A donor in a parabolic dot and a magnetic field

The confinement has ω_x = 0.1, ω_y = 0.1 and ω_z = 0.1, and B = 0.25 lies along z. In effective atomic units and without spin, H = ½(p + A)² + 0.005x² + 0.005y² + 0.005z² − 1/r, with A = (−0.125y, 0.125x, 0). Enclose E, the lowest level with L_z = m = −1 and even parity under z → −z, in the 3D continuum.

Bounds, including intermediate ones, are rounded outwards (lower ones down, upper ones up), and each ε up to which W ≥ 0 is proved is rounded down. Gaps and percentages come from the printed numbers.

In this sector H = H₀ − 1/r with H₀ = ½p² + 0.0128125ρ² + 0.005z² − 0.125, where ρ² = x² + y². Its transverse frequency is 0.1601. Its spectrum in the sector starts at E₀ = 2·0.1601 + 0.5·0.1 − 0.125 ≈ 0.2452.

Dropping the harmonic terms leaves the Coulomb level n = 2, so E ≥ −1/8 − 0.125. By the diamagnetic inequality, 0.475(p + A)² − 1/r ≥ −0.5/0.95. The rest of H is at least 0.0513, so E ≥ −0.4751. The tangent 0.0128125ρ² ≥ 0.1058 − 0.21875/ρ² turns |m| = 1 into 0.75 and n into 1.75, so dropping the well in z, E ≥ −0.1825. Giving 0.315p² to the attraction puts its level n = 2 at −0.125/0.63. Then H₀ − 0.315p² starts at 0.3702·√0.37 − 0.125 ≥ 0.1001. Together, E ≥ −0.0984. From above, the trial function r e^(−λr) with nℓ = 2p has ⟨H⟩ = 0.5λ² − 0.5λ − 0.125 + 0.084375/λ², and λ = 0.81 gives E ≤ −0.0733.

To prove E ≥ ε, show that H − ε has no negative eigenvalue. For a share t of the kinetic energy, write H − ε = [t(p² + λ²)/2 − 1/r] + W. The bracket is diagonal in the Sturmians, which are Coulomb functions with the common exponent λ and ⟨1/r⟩ = 1. Its entries are tλn − 1, with n = radial nodes + ℓ + 1, so only the first few are negative. If W ≥ 0, then W ≥ WP(PWP)⁻¹PW for any projector P (Aronszajn), and with P on a few Sturmians that leaves a finite matrix. For one function φ, with w = ⟨s, Wφ⟩ on each Sturmian s, the determinant changes sign, so that one negative eigenvalue is lifted, if ⟨φ, Wφ⟩ + Σw²/(tλn − 1) < 0. Sturmians left out of a table have w = 0.

Take t = 0.5328, λ = 0.9 and ε = −0.0879. Then H₀ − 0.2664p² starts at 0.370156·√0.4672 − 0.125 ≥ 0.12800. That is at least ε + tλ²/2 = 0.127884, so W ≥ 0. For the single Sturmian φ with nℓ = 2p,
  Wφ = [0.84096/r − 0.4421 + 0.0128125ρ² + 0.005z²]φ.
The table has each operator's element between s and φ at λ = 1. By scaling, w is their sum with the weights −0.4421/0.9 ≈ −0.491222, 0.0128125/0.9³ ≈ 0.0175754 and 0.005/0.9³ ≈ 0.00685871, plus 0.84096 for s = φ.
s (nℓ) | overlap | ρ² | z² | w | tλn − 1 | w²/(tλn − 1)
2p | 2 | 12 | 3 | 0.089997 | −0.04096 | −0.19774
3p | −1 | −18 | −9/2 | 0.14400 | 0.43856 | 0.047282
4p | 0 | 18√10/5 | 9√10/10 | 0.21960 | 0.91808 | 0.052527
4f | 0 | −8√15/5 | 8√15/5 | −0.066409 | 0.91808 | 0.0048037
5p | 0 | −6√5/5 | −3√5/10 | −0.051761 | 1.3976 | 0.0019170
5f | 0 | 2√30/5 | −2√30/5 | 0.023479 | 1.3976 | 3.94e-4
The last column and ⟨φ, Wφ⟩ = 0.089997 add up to −8.2e-4 < 0. That lifts the bracket's only negative entry, so E ≥ −0.0879.

Now P takes all Sturmians with n ≤ N. The upper bound is Rayleigh–Ritz's in the same shells, with its own λ, and both are checked in interval arithmetic.
N | functions | λ | t | lower | upper | gap/binding | seconds, given λ
2 | 1 | 0.9 | 0.5328 | −0.0879 | −0.073 | 0.045 | 0.01
3 | 2 | 1.2 | 0.3593 | −0.08751 | −0.0835 | 0.012 | 0.01
4 | 4 | 1 | 0.4654 | −0.087063 | −0.08622 | 0.0025 | 0.01
6 | 9 | 1 | 0.4653 | −0.0870123 | −0.086949 | 1.9e-4 | 0.01
8 | 16 | 1.2 | 0.3588 | −0.0870073 | −0.0869993 | 2.4e-5 | 0.02
11 | 30 | 1.5 | 0.2509 | −0.087002567 | −0.087002505 | 1.9e-7 | 0.02
With E₀ ≈ 0.2451562119, the binding energy obeys 0.332158716 ≤ E₀ − E ≤ 0.332158779, and relative gaps use its lower end. The earlier lower bounds fall short of the best upper one by 49% (free atom), 117% (diamagnetic inequality), 29% (tangent), 3.4% (shared kinetic energy) and 0.27% (one-function projection). For a host like GaAs (mass 0.067, permittivity 12.5) the energy unit is 11.7 meV, so this level lies about 3.89 meV below E₀ at 1.69 T.

Perturbation theory from −1/8 adds 0.2125 at first order, and −1.3365 (ℓ = 1) and −0.040625 (ℓ = 3) at second order. Its total, −1.29, is below the best lower bound by 362% of the binding energy.

Keeping only the lowest angular momenta, at N = 8 and the same λ, with t searched afresh:
max ℓ | its weight in ψ at N = 11 (uncertified) | lower | upper
1 | 0.9965 | −0.08705 | −0.0857
3 | 0.0034 | −0.0870075 | −0.086985
5 | 2.1e-5 | −0.0870073 | −0.0869992

At N = 8 and λ = 1.2, a small t leaves more Sturmians with tλn < 1, and a large t makes W ≥ 0 fail sooner:
t | 1/(tλ) | W ≥ 0 is proved up to ε = | lower
0.04 | 20.8 | 0.2088 | none found
0.09 | 9.26 | 0.1633 | none found
0.2 | 4.17 | 0.0620 | −0.087046
0.3588 | 2.32 | −0.0870 | −0.0870073
0.67 | 1.24 | −0.3948 | −0.395

The best Ritz function's moments (uncertified), with the first trial's in brackets, are ⟨1/r⟩ ≈ 0.388 (0.405), ⟨ρ²⟩ ≈ 8.10 (9.14) and ⟨z²⟩ ≈ 2.46 (2.29).

Other levels, bounded the same way:
sector | level | lower | upper | level − E ≥ | ≤
m = 0, even in z | 1 | −0.47197 | −0.47196 | −0.38497 | −0.38495
m = 0, odd in z | 1 | 0.00254 | 0.00255 | 0.08954 | 0.08956
m = −1, odd in z | 1 | 0.11051 | 0.11052 | 0.19751 | 0.19753

The sector's lowest level of H + gρ² is concave in g, and its slope is the mean ⟨ρ²⟩. So the chords between lower bounds at ±g and E ≤ −0.087002505 enclose that mean.
g | lower at g | lower at −g | mean ≥ | ≤
0.004 | −0.056199958 | −0.121440247 | 7.70 | 8.61
0.0004 | −0.083781169 | −0.090259561 | 8.053 | 8.143
0.00004 | −0.086678847 | −0.087326643 | 8.091 | 8.104
The magnetic moment is −dE/dB = 0.5 − 0.0625⟨ρ²⟩, so it lies between −0.00650 and −0.00568.